A particle in a polyiamond of 17 triangles

▲A ·· ▲B ▼C ▲D ▼E ▲F
▼G ▲H ▼I ▲J ▼K ▲L ▼M
·· ▼N ▲O ▼P ▲Q ·· ··

These equilateral triangles of side 1 are joined along their common edges. Bound the lowest eigenvalue λ₁ of the continuum −∇² with hard walls. How much must be known about the higher levels?

Bounds are rounded outwards (lower ones down, upper ones up), and the tabulated levels μ are rounded down and Ritz values up. Gaps come from the printed bounds.

The area is 17√3/4, so Faber–Krahn gives λ₁ ≥ 2.468. Along the three lattice directions, chord lengths ℓ are at most (4, 3, 3) in H, I and J; (3, 3, 3) in B; (4, 3, 2) in K. Each chord costs at least π²/ℓ², |∇ψ|² is 2/3 of the three squared derivatives' sum, and no triangle, listed or not, has a smaller Σ1/ℓ² than the first, so λ₁ ≥ (2π²/3)(1/16 + 1/9 + 1/9) ≥ 1.873.

Crouzeix–Raviart functions are linear on each triangle and match only at edge midpoints. Their lowest level μ obeys μu = 16u − 4s, where s sums u over the other edges of an edge's two triangles. By Collatz–Wielandt, the largest s/u for any positive u on the 19 inner edges bounds μ from below:

edge | u | s | s/u ≤
AG | 11 | 34 | 3.091
BC | 28 | 53 + 39 = 92 | 3.286
BI | 53 | 28 + 63 + 83 = 174 | 3.284
CD | 39 | 28 + 36 + 64 = 128 | 3.283
DE | 36 | 39 + 64 + 15 = 118 | 3.278
DK | 64 | 39 + 36 + 83 + 51 = 209 | 3.266
EF | 15 | 36 + 11 = 47 | 3.134
FM | 11 | 15 + 19 = 34 | 3.091
GH | 34 | 11 + 63 + 37 = 111 | 3.265
HI | 63 | 53 + 34 + 37 + 83 = 207 | 3.286
HN | 37 | 34 + 63 + 24 = 121 | 3.271
IJ | 83 | 53 + 63 + 83 + 74 = 273 | 3.290
JK | 83 | 64 + 83 + 74 + 51 = 272 | 3.278
JP | 74 | 83 + 83 + 41 + 35 = 242 | 3.271
KL | 51 | 64 + 83 + 19 = 166 | 3.255
LM | 19 | 11 + 51 = 62 | 3.264
NO | 24 | 37 + 41 = 78 | 3.250
OP | 41 | 74 + 24 + 35 = 133 | 3.244
PQ | 35 | 74 + 41 = 115 | 3.286

So μ ≥ 16 − 4×273/83 = 236/83, from IJ. Liu's bound 1/λ₁ ≤ 1/μ + (0.1893h)² allows for what such functions miss on triangles of side h. With h = 1 it gives λ₁ ≥ 2.580. From above, take a continuous piecewise linear ψ with these values on the lattice with h = 1/2, where dots lie on the wall:

     ·       ·   ·   ·   ·   ·
   ·   ·   ·   8  10   9   5   ·
 ·   1   ·  11  16  15  10   4   ·
   ·   4  11  17  15  10   5   ·
     ·   7  13  12   ·   ·   ·
       ·   6   8   4   ·
         ·   ·   ·   ·   ·

With Σψ² = 2243 and Σψψ′ = 5245 over neighbouring pairs, λ₁ ≤ 32(6729 − 5245)/(6729 + 5245) ≤ 3.966. On finer meshes, the same two methods give:

h | edges | μ | lower | upper | gap/upper | time
1/2 | 89 | 3.2586 | 3.166 | 3.958 | 20% | 30 ms
1/4 | 382 | 3.412 | 3.386 | 3.670 | 7.7% | 20 ms
1/8 | 1580 | 3.476 | 3.469 | 3.577 | 3.0% | 50 ms
1/16 | 6424 | 3.5029 | 3.501 | 3.544 | 1.2% | 0.4 s (also bounding λ₂ to λ₅)

The finest mesh also proves λ₂ ≥ ρ = 6.11. For a normalized trial state u of energy Λ < ρ and a field σ with div σ = −Λu, let η² = ∫|σ − ∇u|². Lehmann–Goerisch gives 1/λ₁ ≤ 1/Λ + ρη²/(Λ²(ρ − Λ)).

degree | triangles | η² | lower | upper Λ | gap/upper | time
2 | 68 | 0.077 | 3.40 | 3.58 | 5.0% | 20 ms
4 | 68 | 0.020 | 3.487 | 3.5345 | 1.3% | 40 ms
2 | 132, graded | 0.0117 | 3.505 | 3.533 | 0.79% | 20 ms
4 | 196, graded | 9.4×10⁻⁵ | 3.52201 | 3.52224 | 0.0065% | 40 ms

Keep degree 4 without grading, whose lowest Ritz values are 3.535, 6.130, 9.664 and 11.04. With n states, ρ must bound level n + 1 and exceed the n-th of these.

n | source of ρ | ρ | λ₁ ≥ | gap/3.535
1 | two equal discs (Krahn–Szegő) | 4.93 | 3.465 | 2.0%
1 | h = 1/2 | 5.59 | 3.481 | 1.5%
1 | h = 1/4 | 5.96 | 3.486 | 1.4%
1 | h = 1/16 | 6.11 | 3.487 | 1.4%
2 | h = 1/16 | 9.63 | 3.503 | 0.91%
4 | h = 1/16 | 14.3 | 3.508 | 0.76%